A one-dimensional cluster A₂BC with contact forces

The real line holds two bosons A of mass 1, one particle B of mass 1 and one particle C of mass 1. H = Σpᵢ²/2mᵢ + Σgᵢⱼδ(xᵢ − xⱼ) over six pairs (ħ = 1), where g(AA) = −4, g(AB) = −2, g(AC) = −1 and g(BC) = −1. Is A₂BC stable, and where is the bottom E of its spectrum?

Decimal bounds, including those on the margin of stability, are rounded outwards (lower ones down, upper ones up). Percentages come from the printed bounds.

A pair of reduced mass μ has the cusp exp(−κ|x|), with κ = −μg: κ(AA) = 4 × 1/2 = 2, κ(AB) = 2 × 1/2 = 1, κ(AC) = 1 × 1/2 = 1/2 and κ(BC) = 1 × 1/2 = 1/2. So A₂ is bound at −½ × 2 × 4 = −4, AB is bound at −½ × 1 × 2 = −1, AC is bound at −½ × 1/2 × 1 = −1/4 and BC is bound at −½ × 1/2 × 1 = −1/4.

Hall–Post: the internal kinetic energy is the sum of the pairs' relative ones with weights (mᵢ + mⱼ)/4, and each weight divides that pair's energy. That gives E ≥ −4/(1/2) − 2 × 1/(1/2) − 2 × (1/4)/(1/2) − (1/4)/(1/2) = −27/2 = −13.5000.

Barta: E is at least the least Hψ/ψ of any positive ψ. The product ψ of the six cusps cancels every δ, and decays in each gap at the rate a = Σκ of the pairs spanning it. With vᵢ = −∂ᵢ ln ψ/mᵢ, the six orderings up to reflection have
ordering | a | v | Hψ/ψ = −Σ½mv² | probability
AABC | 7/2, 3, 3/2 | −7/2, 1/2, 3/2, 3/2 | −49/8 − 1/8 − 9/8 − 9/8 = −17/2 | 35/146
AACB | 7/2, 3, 5/2 | −7/2, 1/2, 1/2, 5/2 | −49/8 − 1/8 − 1/8 − 25/8 = −19/2 | 21/146
ABAC | 7/2, 4, 3/2 | −7/2, −1/2, 5/2, 3/2 | −49/8 − 1/8 − 25/8 − 9/8 = −21/2 | 105/584
ABCA | 7/2, 4, 7/2 | −7/2, −1/2, 1/2, 7/2 | −49/8 − 1/8 − 1/8 − 49/8 = −25/2 | 45/584
ACAB | 7/2, 4, 5/2 | −7/2, −1/2, 3/2, 5/2 | −49/8 − 1/8 − 9/8 − 25/8 = −21/2 | 63/584
BAAC | 5/2, 4, 3/2 | −5/2, −3/2, 5/2, 3/2 | −25/8 − 9/8 − 25/8 − 9/8 = −17/2 | 147/584
The least value, in ABCA, proves E ≥ −25/2 = −12.5000. The probabilities go as 1/Πa, and averaging gives E ≤ −1391/146 ≤ −9.5273.

The v need not be a gradient. Squaring ∂ᵢ + mᵢvᵢ proves E ≥ −max Σ½mv² whenever the separation speeds of two neighbours, before and after their exchange, add up to at least −2g: 8 for AA, 4 for AB, 2 for AC and 2 for BC. The optimum rounds to this, with v reversed and negated in mirror images.
ordering | v | Σ½mv²
AABC | −3.67, 0.33, 1.58, 1.76 | 9.5859
AACB | −3.54, 0.46, 0.64, 2.46 | 9.6022
ABAC | −3.35, −0.56, 2.19, 1.71 | 9.62815
ABCA | −3.1, −0.46, 0.54, 3.02 | 9.6168
ACAB | −3.25, −0.58, 1.24, 2.6 | 9.59825
BAAC | −2.74, −1.53, 2.47, 1.8 | 9.5947
In BAAC, for instance, BA has 1.21 + 2.79 = 4 with ABAC, AA has 2 × 4 = 8 and AC has −0.67 + 2.67 = 2 with BACA. Hence E ≥ −9.62815.

For an upper bound, let the rate in a gap depend freely on the two groups that it separates: a = 3.5 for A–ABC, 2.6 for B–A₂C, 1.7 for C–A₂B, 3.2 for A₂–BC and 4 for AB–AC.
ordering | probability | v | Σ½mv² | contacts Σga
AABC | 0.2251 | −3.5, 0.3, 1.5, 1.7 | 8.740 | −14 − 6.4 − 1.7 = −22.1
AACB | 0.1472 | −3.5, 0.3, 0.6, 2.6 | 9.730 | −14 − 3.2 − 2.6 = −19.8
ABAC | 0.1801 | −3.5, −0.5, 2.3, 1.7 | 10.34 | −7 − 8 − 1.7 = −16.7
ABCA | 0.0875 | −3.5, −0.5, 0.5, 3.5 | 12.50 | −7 − 4 − 3.5 = −14.5
ACAB | 0.1177 | −3.5, −0.5, 1.4, 2.6 | 10.61 | −3.5 − 4 − 5.2 = −12.7
BAAC | 0.2424 | −2.6, −1.4, 2.3, 1.7 | 8.450 | −5.2 − 16 − 1.7 = −22.9
The unrounded entries give E ≤ −9.5587, and sums of 3, 8 and 24 such functions, with identical particles told apart and then symmetrized, give −9.5670, −9.5754 and −9.5786 (0.68 s).

Against E ≤ −9.5786, relative gaps are 41% for Hall–Post, 30% for Barta and 0.25% for the unrounded v, whose bound is −9.6029 (9 ms). Uncertified, the optimum's multipliers (and the trial state) give probability 0.223 (0.234) to BAAC, 0.213 (0.222) to AABC and 0.183 (0.180) to ABAC, the trial state's three likeliest orderings, while ⟨δ⟩ is 2.28 (2.27) for AA, 1.65 (1.65) for AB, 1.19 (1.18) for AC and 1.12 (1.13) for BC.

The same bound on the fragments gives thresholds of at least −7.5327 for C + A₂B, at least −5.0295 for B + A₂C, −17/4 for A₂ + BC, at least −1.8832 for A + ABC and −5/4 for AB + AC. So A₂BC is stable, by at least 2.0459, or about 21% of |E|.